# Finding the square that refutes an approximate density matrix: two C–H σ bonds and one C–Se σ bond of methaneselenol

Methaneselenol (CH₄Se, SMILES C[SeH]). Bond lengths in Å: C–Se 1.96; C–H3, C–H5 1.09. We keep 6 electrons in 6 localized RHF/def2-SVP orbitals, and freeze the other 38. Filled in the mean field: 1 = σ(C–H3), 2 = σ(C–H5), 3 = σ(C–Se). Empty: 4 = σ*(C–Se), 5 = σ*(C–H3), 6 = σ*(C–H5). Only the repulsion integrals that round to at least 30 millihartree in size are kept, and the mean field of the others is included in h.

H = Σ h_pq E_pq + ½ Σ (pq|rs) (E_pq E_rs − δ_qr E_ps), where E_pq = a†_p↑ a_q↑ + a†_p↓ a_q↓. It is defined by these rounded integrals, in units of 10 millihartree, with h_pq = h_qp and (pq|rs) = (qp|rs) = (rs|pq). Any others are zero.
h11 = −295, h22 = −295, h33 = −269, h44 = −205, h55 = −208, h66 = −208, h12 = −10, h13 = −9, h15 = −34, h16 = −6, h23 = −9, h25 = −6, h26 = −34, h34 = −50, h45 = 3, h46 = 3, h56 = −1
(11|11) = 70, (11|22) = 41, (11|33) = 38, (11|44) = 37, (11|55) = 63, (11|66) = 41, (22|22) = 70, (22|33) = 38, (22|44) = 37, (22|55) = 41, (22|66) = 63, (33|33) = 56, (33|44) = 48, (33|55) = 38, (33|66) = 38, (44|44) = 46, (44|55) = 38, (44|66) = 38, (55|55) = 63, (55|66) = 42, (66|66) = 63
(15|15) = 15, (26|26) = 15, (34|34) = 12
(11|25) = 3, (11|26) = 9, (11|34) = 11, (11|46) = −3, (22|15) = 9, (22|16) = 3, (22|34) = 11, (22|45) = −3, (33|15) = 8, (33|26) = 8, (33|34) = 5, (44|15) = 8, (44|26) = 8, (44|34) = 6, (55|26) = 10, (55|34) = 12, (66|15) = 10, (66|34) = 12
(15|26) = 4, (15|34) = 4, (26|34) = 4

Proved bounds are rounded outwards. Means, estimates and other approximate numbers below are rounded one at a time, so a list of them can miss its exact total in the last digit, and one that shows as zero may just be small.

Several common approximations to the lowest energy E of 6 electrons aren't the energy of any state, so they can fall below E. When one does, its one- and two-electron density matrices must give a negative mean to some operator that is really nonnegative. The aim is to find a simple one, a square |A|² = A†A, since the same squares are what a rigorous lower bound would need.

## A trial state

H is small enough to diagonalize numerically, so we use the ground state and its energy to choose a short trial state, allowing up to six configurations and 20 determinants in all. For an upper bound, mix these configurations, where |2↑↑↓0↓⟩ means a†_1↑ a†_1↓ a†_2↑ a†_3↑ a†_4↓ a†_6↓ acting on the vacuum, and so on:
φ1 = |222000⟩
φ2 = |202002⟩ + |022020⟩
φ3 = |220200⟩
φ4 = |2↑↑↓0↓⟩ − |2↑↓↑0↓⟩ − |2↓↑↓0↑⟩ + |2↓↓↑0↑⟩ + |↑2↑↓↓0⟩ − |↑2↓↑↓0⟩ − |↓2↑↓↑0⟩ + |↓2↓↑↑0⟩
φ5 = |↑↑20↓↓⟩ − |↑↓20↓↑⟩ − |↓↑20↑↓⟩ + |↓↓20↑↑⟩
φ6 = |22↑↓00⟩ − |22↓↑00⟩
The determinant |222000⟩ has the energy −2·295 − 2·295 − 2·269 + 70 + 70 + 56 + 4·41 + 4·38 + 4·38 = −1054. By the Slater–Condon rules, the lower triangle of ⟨φi|H + 1054|φj⟩ is
φ1: 0
φ2: 30, 334
φ3: 12, 0, 110
φ4: 32, 32, 32, 1344
φ5: −16, −32, 0, −64, 764
φ6: −2, 0, 0, 0, 0, 128
Take ψ = 200 φ1 − 17 φ2 − 20 φ3 − 4 φ4 + 3 φ5 + 3 φ6. Then ⟨ψ|H + 1054|ψ⟩ = −188470 and ⟨ψ|ψ⟩ = 41160, so E ≤ −1054 − 188470/41160 ≤ −1058.57.

## Three approximations

For each excited configuration φk, let v be its matrix element with φ1, d its diagonal element in the matrix above, and s = ⟨φk|φk⟩. Second-order (Epstein–Nesbet) perturbation theory gives it the amplitude −v/d and lowers the energy by v²/d. Treating the excitations as independent solves each 2 × 2 problem with φ1 exactly, which lowers the energy by √((d/2s)² + v²/s) − d/2s. The coupled electron pair approximation CEPA(0) keeps the couplings between the excitations, and solves Σ_l K_kl t_l = −v_k, with K the excited configurations' block of the matrix above. Each excitation then lowers the energy by −v t. We confine all three methods to these configurations, which we picked from the single and double excitations of φ1 in the ground state.

| configuration | v | d | s | second order | independent | CEPA(0) t | −v t |
| --- | --- | --- | --- | --- | --- | --- | --- |
| φ2 | 30 | 334 | 2 | 2.695 | 2.652 | −0.08653 | 2.596 |
| φ3 | 12 | 110 | 1 | 1.309 | 1.294 | −0.1037 | 1.244 |
| φ4 | 32 | 1344 | 8 | 0.762 | 0.758 | −0.01853 | 0.593 |
| φ5 | −16 | 764 | 4 | 0.335 | 0.334 | 0.01577 | 0.252 |
| φ6 | −2 | 128 | 2 | 0.031 | 0.031 | 0.0156 | 0.031 |

The energies are about −1059.13 from second-order perturbation theory, −1059.07 from independent excitations and −1058.72 from CEPA(0). Diagonalizing gives E ≈ −1058.74 (computed, not proved), so two of them are too low. Consider independent excitations.

## Its density matrices

For u = φ1 + t φk, and E₁ the energy of φ1, ⟨u|H − E₁|u⟩ is 2tv + t²d. Dividing by ⟨u|u⟩ and minimizing solves the 2 × 2 problem. So the method's energy is Σ w ⟨u|H|u⟩ for these unnormalized vectors u and weights w, with the amplitudes rounded:
u1 = φ1 − 0.088 φ2, with w = 1/1.015488
u2 = φ1 − 0.108 φ3, with w = 1/1.011664
u3 = φ1 − 0.024 φ4, with w = 1/1.004608
u4 = φ1 + 0.021 φ5, with w = 1/1.001764
u5 = φ1 + 0.016 φ6, with w = 1/1.000512
u6 = φ1, with w = −4
The last weight makes Σ w ⟨u|u⟩ = 1. With these rounded amplitudes, taking the means of all one- and two-electron operators by the same rule gives the energy −1059.07 and the occupations (1.981, 1.981, 1.972, 0.028, 0.019, 0.019), after rounding. Only φ1 has a negative weight. So a square can be negative only if it is smaller on the other vectors, taken together, than on φ1, for their lengths.

## The search

Let P_pp = a_p↓ a_p↑ and P_pq = a_q↓ a_p↑ + a_p↓ a_q↑ remove singlet pairs, let R_pq = (√2 a_q↑ a_p↑, a_q↓ a_p↑ + a_q↑ a_p↓, √2 a_q↓ a_p↓) remove a triplet pair, and let S_pq = ½ a_p† σ a_q, with σ the Pauli matrices. Write P12 for P_pq with p = 1 and q = 2, and so on, and sum a vector's square over its components. Squares of the P and R make up the D condition, those of their adjoints the Q condition, and those of the E and S the G condition. In each of the six types P, R, P†, R†, E and S, start from an operator A that annihilates φ1, and an operator B that takes φ1, or another configuration, to the same place as A takes an excited configuration. The mean of |A + cB|² is least at c = −⟨A†B⟩/⟨B†B⟩, where it is ⟨A†A⟩ − ⟨A†B⟩²/⟨B†B⟩. To find such pairs, compute these means for every A that annihilates φ1 and every B of its type that doesn't, apart from the E_pp and S_pp.

Of the 60 pairs with |⟨A†B⟩| > 0.02 and ⟨B†B⟩ > 0.1, the table has the eight with the largest ⟨A†B⟩²/⟨B†B⟩, taking at most two of each type.

| A | B | ⟨A†A⟩ | ⟨A†B⟩ | ⟨B†B⟩ | least mean |
| --- | --- | --- | --- | --- | --- |
| P44 | P33 | 0.0115 | −0.1068 | 0.9834 | −0.0001 |
| P55 | P11 | 0.0076 | −0.0867 | 0.9883 | 0.0000 |
| P11† | P55† | 0.0076 | −0.0867 | 0.9883 | 0.0000 |
| P33† | P44† | 0.0115 | −0.1068 | 0.9834 | −0.0001 |
| E15 | E51 | 0.02336 | −0.17332 | 1.98475 | 0.0082 |
| E34 | E43 | 0.0333 | −0.2135 | 1.9769 | 0.0102 |
| S15 | S51 | 0.0114 | 0.1300 | 1.4825 | 0.0000 |
| S34 | S43 | 0.0173 | 0.1601 | 1.4751 | −0.0001 |

An operator can take part in several excitations, and then it needs a partner for each. So in each type, take up to ten operators from the leading pairs, and try every set of two to four of them that has an A and a B and is connected by means above 0.02 in size. The best set is the one whose matrix of means ⟨X†Y⟩ has the lowest eigenvalue, after a penalty for each extra operator. Of the 73 sets tried, here is the best in each type, unless it has only two operators, with the lower triangle of its matrix of means.

For removing a triplet pair:
R14: 0.0810
R45: 0.0000, 0.0034
R13: 0.0960, 0.1433, 5.8610
Before rounding, its lowest eigenvalue is about −0.0001.

For adding a triplet pair:
R13†: 0.0034
R35†: 0.0000, 0.0810
R45†: 0.1433, −0.0960, 5.8610
Before rounding, its lowest eigenvalue is about −0.0001.

For moving an electron:
E15: 0.0234
E34: 0.0000, 0.0333
E43: −0.0956, −0.2135, 1.9769
E51: −0.1733, −0.0956, 0.0000, 1.9847
Before rounding, its lowest eigenvalue is about −0.0138.

## A negative square

Among the best sets of each type, the most negative eigenvalue is about −0.0138, and comes from moving an electron. Rounding its eigenvector gives the square
|E15 + 0.95 E34 + 0.15 E43 + 0.13 E51|²
Its matrix elements ⟨u|·|u⟩ in u1, u2, u3, u4, u5 and u6 are about 0.0494867, 0.0386878, 0.0395766, 0.0824670, 0.0797645 and 0.0788000. With their weights these add up to about −0.02679, and exact arithmetic confirms that the sum is negative. In ψ, which is a real state, the same square has the mean 0.01251.

## Result

So it is proved that no state, pure or mixed, has these density matrices: they break the G condition. The lowest eigenvalues of the whole D, Q and G matrices, in these operators, are about −0.0012, −0.0012 and −0.0391. Imposing all three conditions and minimizing gives a lower bound of about −1058.86 (computed, not proved), which rules out the approximate energy too, by 0.21.

# The same method for two C–H σ bonds and one C–Se σ bond of methaneselenol with its C–Se bond stretched to 2.90 Å

Methaneselenol (CH₄Se, SMILES C[SeH]), with its C–Se bond stretched from 1.96 to 2.90 Å. Bond lengths in Å: C–H3, C–H5 1.09. We keep 6 electrons in 6 localized RHF/def2-SVP orbitals, and freeze the other 38. Filled in the mean field: 1 = σ(C–H3), 2 = σ(C–H5), 3 = σ(C–Se). Empty: 4 = σ*(C–Se), 5 = σ*(C–H3), 6 = σ*(C–H5). Only the repulsion integrals that round to at least 30 millihartree in size are kept, and the mean field of the others is included in h.

H = Σ h_pq E_pq + ½ Σ (pq|rs) (E_pq E_rs − δ_qr E_ps), where E_pq = a†_p↑ a_q↑ + a†_p↓ a_q↓. It is defined by these rounded integrals, in units of 10 millihartree, with h_pq = h_qp and (pq|rs) = (qp|rs) = (rs|pq). Any others are zero.
h11 = −283, h22 = −283, h33 = −192, h44 = −201, h55 = −194, h66 = −194, h12 = −12, h13 = −3, h15 = −28, h16 = −6, h23 = −3, h25 = −6, h26 = −28, h34 = −55, h56 = −2
(11|11) = 71, (11|22) = 41, (11|33) = 30, (11|44) = 38, (11|55) = 64, (11|66) = 41, (22|22) = 71, (22|33) = 30, (22|44) = 38, (22|55) = 41, (22|66) = 64, (33|33) = 37, (33|44) = 37, (33|55) = 29, (33|66) = 29, (44|44) = 42, (44|55) = 37, (44|66) = 37, (55|55) = 63, (55|66) = 41, (66|66) = 63
(14|14) = 2, (15|15) = 15, (24|24) = 2, (26|26) = 15, (34|34) = 13
(11|25) = 3, (11|26) = 9, (11|34) = 14, (11|46) = −3, (22|15) = 9, (22|16) = 3, (22|34) = 14, (22|45) = −3, (33|15) = 5, (33|26) = 5, (44|15) = 8, (44|26) = 8, (44|34) = 7, (55|26) = 10, (55|34) = 13, (66|15) = 10, (66|34) = 13
(15|26) = 4, (15|34) = 4, (26|34) = 4

Several common approximations to the lowest energy E of 6 electrons aren't the energy of any state, so they can fall below E.

## A trial state

H is small enough to diagonalize numerically, so we use the ground state and its energy to choose a short trial state, allowing up to six configurations and 20 determinants in all. For an upper bound, mix these configurations, where |2↑↑↓0↓⟩ means a†_1↑ a†_1↓ a†_2↑ a†_3↑ a†_4↓ a†_6↓ acting on the vacuum, and so on:
φ1 = |222000⟩
φ2 = |220200⟩
φ3 = |202002⟩ + |022020⟩
φ4 = |2↑↑↓0↓⟩ − |2↑↓↑0↓⟩ − |2↓↑↓0↑⟩ + |2↓↓↑0↑⟩ + |↑2↑↓↓0⟩ − |↑2↓↑↓0⟩ − |↓2↑↓↑0⟩ + |↓2↓↑↑0⟩
φ5 = |↑↑20↓↓⟩ − |↑↓20↓↑⟩ − |↓↑20↑↓⟩ + |↓↓20↑↑⟩
φ6 = |220↑↓0⟩ − |220↓↑0⟩ + |220↑0↓⟩ − |220↓0↑⟩
The determinant |222000⟩ has the energy −2·283 − 2·283 − 2·192 + 71 + 71 + 37 + 4·41 + 4·30 + 4·30 = −933. By the Slater–Condon rules, the lower triangle of ⟨φi|H + 933|φj⟩ is
φ1: 0
φ2: 13, 43
φ3: 30, 0, 332
φ4: 32, 32, 32, 1088
φ5: −16, 0, −32, −64, 760
φ6: 0, −24, 0, 12, 0, 360
Take ψ = 200 φ1 − 52 φ2 − 17 φ3 − 3 φ4 + 3 φ5 − 3 φ6. Then ⟨ψ|H + 933|ψ⟩ = −289516 and ⟨ψ|ψ⟩ = 43426, so E ≤ −933 − 289516/43426 ≤ −939.66.

## Three approximations

| configuration | v | d | s | second order | independent | CEPA(0) t | −v t |
| --- | --- | --- | --- | --- | --- | --- | --- |
| φ2 | 13 | 43 | 1 | 3.930 | 3.625 | −0.3007 | 3.909 |
| φ3 | 30 | 332 | 2 | 2.711 | 2.668 | −0.0872 | 2.616 |
| φ4 | 32 | 1088 | 8 | 0.941 | 0.935 | −0.01685 | 0.539 |
| φ5 | −16 | 760 | 4 | 0.337 | 0.336 | 0.01596 | 0.255 |
| φ6 | 0 | 360 | 4 | 0.000 | 0.000 | −0.019 | 0.000 |

The energies are about −940.92 from second-order perturbation theory, −940.56 from independent excitations and −940.32 from CEPA(0). Diagonalizing gives E ≈ −940.29 (computed, not proved), so all three are too low. Consider independent excitations.

## Its density matrices

For u = φ1 + t φk, and E₁ the energy of φ1, ⟨u|H − E₁|u⟩ is 2tv + t²d. Dividing by ⟨u|u⟩ and minimizing solves the 2 × 2 problem. So the method's energy is Σ w ⟨u|H|u⟩ for these unnormalized vectors u and weights w, with the amplitudes rounded:
u1 = φ1 − 0.279 φ2, with w = 1/1.077841
u2 = φ1 − 0.089 φ3, with w = 1/1.015842
u3 = φ1 − 0.029 φ4, with w = 1/1.006728
u4 = φ1 + 0.021 φ5, with w = 1/1.001764
u5 = φ1, with w = −3
With these rounded amplitudes, taking the means of all one- and two-electron operators by the same rule gives the energy −940.56 and the occupations (1.979, 1.979, 1.849, 0.151, 0.021, 0.021), after rounding. Only φ1 has a negative weight. So a square can be negative only if it is smaller on the other vectors, taken together, than on φ1, for their lengths.

## The search

Of the 42 pairs with |⟨A†B⟩| > 0.02 and ⟨B†B⟩ > 0.1, the table has the eight with the largest ⟨A†B⟩²/⟨B†B⟩, taking at most two of each type.

| A | B | ⟨A†A⟩ | ⟨A†B⟩ | ⟨B†B⟩ | least mean |
| --- | --- | --- | --- | --- | --- |
| P44 | P33 | 0.07222 | −0.25885 | 0.92110 | −0.0005 |
| P55 | P11 | 0.0078 | −0.0876 | 0.9871 | 0.0000 |
| P11† | P55† | 0.0078 | −0.0876 | 0.9871 | 0.0000 |
| P33† | P44† | 0.07222 | −0.25885 | 0.92110 | −0.0005 |
| E15 | E51 | 0.0258 | −0.1752 | 1.9844 | 0.0103 |
| E34 | E43 | 0.1578 | −0.5177 | 1.8556 | 0.0134 |
| S15 | S51 | 0.0117 | 0.1314 | 1.4807 | 0.0000 |
| S34 | S43 | 0.1083 | 0.3883 | 1.3816 | −0.0008 |

Of the 65 sets tried, here is the best in each type, unless it has only two operators, with the lower triangle of its matrix of means.

For moving an electron:
E15: 0.0258
E34: 0.0000, 0.1578
E43: −0.1152, −0.5177, 1.8556
E51: −0.1752, −0.1152, 0.0000, 1.9844
Before rounding, its lowest eigenvalue is about −0.0351.

## A negative square

Among the best sets of each type, the most negative eigenvalue is about −0.0351, and comes from moving an electron. Rounding its eigenvector gives the square
|E15 + 0.93 E34 + 0.32 E43 + 0.14 E51|²
Its matrix elements ⟨u|·|u⟩ in u1, u2, u3, u4 and u5 are about 0.049579, 0.213557, 0.159561, 0.247958 and 0.244000. With their weights these add up to about −0.06976, and exact arithmetic confirms that the sum is negative. In ψ, which is a real state, the same square has the mean 0.02044.

## Result

So it is proved that no state, pure or mixed, has these density matrices: they break the G condition. The lowest eigenvalues of the whole D, Q and G matrices, in these operators, are about −0.0005, −0.0005 and −0.0692. Imposing all three conditions and minimizing gives a lower bound of about −940.58 (computed, not proved), which is 0.02 below the approximate energy. So these squares rule out the method's density matrices, but this bound doesn't rule out its energy.

# The same method for two C–H σ bonds and one C–Se σ bond of methaneselenol with its C–Se bond stretched to 3.40 Å

Methaneselenol (CH₄Se, SMILES C[SeH]), with its C–Se bond stretched from 1.96 to 3.40 Å. Bond lengths in Å: C–H3, C–H5 1.09. We keep 6 electrons in 6 localized RHF/def2-SVP orbitals, and freeze the other 38. Filled in the mean field: 1 = σ(C–H3), 2 = σ(C–H5), 3 = σ(C–Se). Empty: 4 = σ*(C–Se), 5 = σ*(C–H3), 6 = σ*(C–H5). Only the repulsion integrals that round to at least 30 millihartree in size are kept, and the mean field of the others is included in h.

H = Σ h_pq E_pq + ½ Σ (pq|rs) (E_pq E_rs − δ_qr E_ps), where E_pq = a†_p↑ a_q↑ + a†_p↓ a_q↓. It is defined by these rounded integrals, in units of 10 millihartree, with h_pq = h_qp and (pq|rs) = (qp|rs) = (rs|pq). Any others are zero.
h11 = −280, h22 = −280, h33 = −171, h44 = −198, h55 = −190, h66 = −190, h12 = −12, h13 = −1, h15 = −27, h16 = −6, h23 = −1, h25 = −6, h26 = −27, h34 = −59, h35 = −5, h36 = −5, h45 = −1, h46 = −1, h56 = −2
(11|11) = 71, (11|22) = 41, (11|33) = 27, (11|44) = 38, (11|55) = 64, (11|66) = 41, (22|22) = 71, (22|33) = 27, (22|44) = 38, (22|55) = 41, (22|66) = 64, (33|33) = 33, (33|44) = 33, (33|55) = 26, (33|66) = 26, (44|44) = 41, (44|55) = 37, (44|66) = 37, (55|55) = 63, (55|66) = 41, (66|66) = 63
(14|14) = 3, (15|15) = 15, (24|24) = 3, (26|26) = 15, (34|34) = 14
(11|25) = 3, (11|26) = 9, (11|34) = 15, (11|35) = 3, (11|46) = −3, (22|15) = 9, (22|16) = 3, (22|34) = 15, (22|36) = 3, (22|45) = −3, (33|15) = 4, (33|26) = 4, (44|15) = 8, (44|26) = 8, (44|34) = 8, (55|26) = 9, (55|34) = 14, (66|15) = 9, (66|34) = 14
(15|26) = 4, (15|34) = 4, (26|34) = 4

Several common approximations to the lowest energy E of 6 electrons aren't the energy of any state, so they can fall below E.

## A trial state

H is small enough to diagonalize numerically, so we use the ground state and its energy to choose a short trial state, allowing up to six configurations and 20 determinants in all. For an upper bound, mix these configurations, where |22↑↓00⟩ means a†_1↑ a†_1↓ a†_2↑ a†_2↓ a†_3↑ a†_4↓ acting on the vacuum, and so on:
φ1 = |222000⟩
φ2 = |220200⟩
φ3 = |202002⟩ + |022020⟩
φ4 = |22↑↓00⟩ − |22↓↑00⟩
φ5 = |220↑↓0⟩ − |220↓↑0⟩ + |220↑0↓⟩ − |220↓0↑⟩
φ6 = |2↑↑↓0↓⟩ − |2↑↓↑0↓⟩ − |2↓↑↓0↑⟩ + |2↓↓↑0↑⟩ + |↑2↑↓↓0⟩ − |↑2↓↑↓0⟩ − |↓2↑↓↑0⟩ + |↓2↓↑↑0⟩
The determinant |222000⟩ has the energy −2·280 − 2·280 − 2·171 + 71 + 71 + 33 + 4·41 + 4·27 + 4·27 = −907. By the Slater–Condon rules, the lower triangle of ⟨φi|H + 907|φj⟩ is
φ1: 0
φ2: 14, 30
φ3: 30, 0, 336
φ4: 2, 18, 0, 50
φ5: 0, −28, 0, 4, 324
φ6: 32, 32, 32, 24, 4, 1044
Take ψ = 200 φ1 − 83 φ2 − 17 φ3 + 18 φ4 − 7 φ5 − 3 φ6. Then ⟨ψ|H + 907|ψ⟩ = −418106 and ⟨ψ|ψ⟩ = 48383, so E ≤ −907 − 418106/48383 ≤ −915.64.

## Three approximations

| configuration | v | d | s | second order | independent | CEPA(0) t | −v t |
| --- | --- | --- | --- | --- | --- | --- | --- |
| φ2 | 14 | 30 | 1 | 6.533 | 5.518 | −0.6216 | 8.702 |
| φ3 | 30 | 336 | 2 | 2.679 | 2.637 | −0.08803 | 2.641 |
| φ4 | 2 | 50 | 2 | 0.080 | 0.080 | 0.1946 | −0.389 |
| φ5 | 0 | 324 | 4 | 0.000 | 0.000 | −0.056 | 0.000 |
| φ6 | 32 | 1044 | 8 | 0.981 | 0.974 | −0.01316 | 0.421 |

The energies are about −917.27 from second-order perturbation theory, −916.21 from independent excitations and −918.38 from CEPA(0). Diagonalizing gives E ≈ −916.72 (computed, not proved), so two of them are too low. Consider CEPA(0).

## Its density matrices

The linear equations make ⟨u|H − E₁|u⟩ stationary, for u = φ1 + Σ t φ and E₁ the energy of φ1, and its value is then Σ v t. So the method's energy is Σ w ⟨u|H|u⟩ for these unnormalized vectors u and weights w, with the amplitudes rounded:
u1 = φ1 − 0.622 φ2 − 0.088 φ3 + 0.195 φ4 − 0.056 φ5 − 0.013 φ6, with w = 1
u2 = φ1, with w = −0.492318
With these rounded amplitudes, taking the means of all one- and two-electron operators by the same rule gives the energy −918.38 and the occupations (1.984, 1.984, 1.124, 0.864, 0.022, 0.022), after rounding. Only φ1 has a negative weight. So a square can be negative only if it is smaller on u1 than on φ1, for their lengths.

## The search

Of the 88 pairs with |⟨A†B⟩| > 0.02 and ⟨B†B⟩ > 0.1, the table has the eight with the largest ⟨A†B⟩²/⟨B†B⟩, taking at most two of each type.

| A | B | ⟨A†A⟩ | ⟨A†B⟩ | ⟨B†B⟩ | least mean |
| --- | --- | --- | --- | --- | --- |
| P34 | P33 | 0.1548 | 0.3900 | 0.5232 | −0.1359 |
| P44 | P33 | 0.3869 | −0.6220 | 0.5232 | −0.3526 |
| R14 | R13 | 2.59013 | 0.44226 | 3.32375 | 2.5313 |
| R24 | R23 | 2.59013 | 0.44226 | 3.32375 | 2.5313 |
| P33† | P44† | 0.3994 | −0.6220 | 0.5232 | −0.3401 |
| P34† | P44† | 0.1673 | −0.3900 | 0.5232 | −0.1234 |
| E34 | E43 | 0.9411 | −1.2440 | 1.2011 | −0.3473 |
| S34 | S43 | 0.5897 | 0.9330 | 0.7848 | −0.5195 |

Of the 298 sets tried, here is the best in each type, unless it has only two operators, with the lower triangle of its matrix of means.

For removing a triplet pair:
R14: 2.5901
R15: 0.2090, 0.0188
R45: 0.0152, 0.0000, 0.0010
R13: 0.4423, −0.0655, 0.0780, 3.3237
Before rounding, its lowest eigenvalue is about −0.0021.

## A negative square

Among the best sets of each type, the most negative eigenvalue is about −0.2508, and comes from moving an electron with a spin matrix. Rounding its eigenvector gives the square
|S34 − 0.9 S43|²
Its matrix elements ⟨u|·|u⟩ in u1 and u2 are about 0.144152 and 1.215000. With their weights these add up to about −0.45401, and exact arithmetic confirms that the sum is negative. In ψ, which is a real state, the same square has the mean 0.30926.

## Result

So it is proved that no state, pure or mixed, has these density matrices: they break the G condition. The lowest eigenvalues of the whole D, Q and G matrices, in these operators, are about −0.2074, −0.2059 and −0.4008. Imposing all three conditions and minimizing gives a lower bound of about −917.12 (computed, not proved), which rules out the approximate energy too, by 1.26.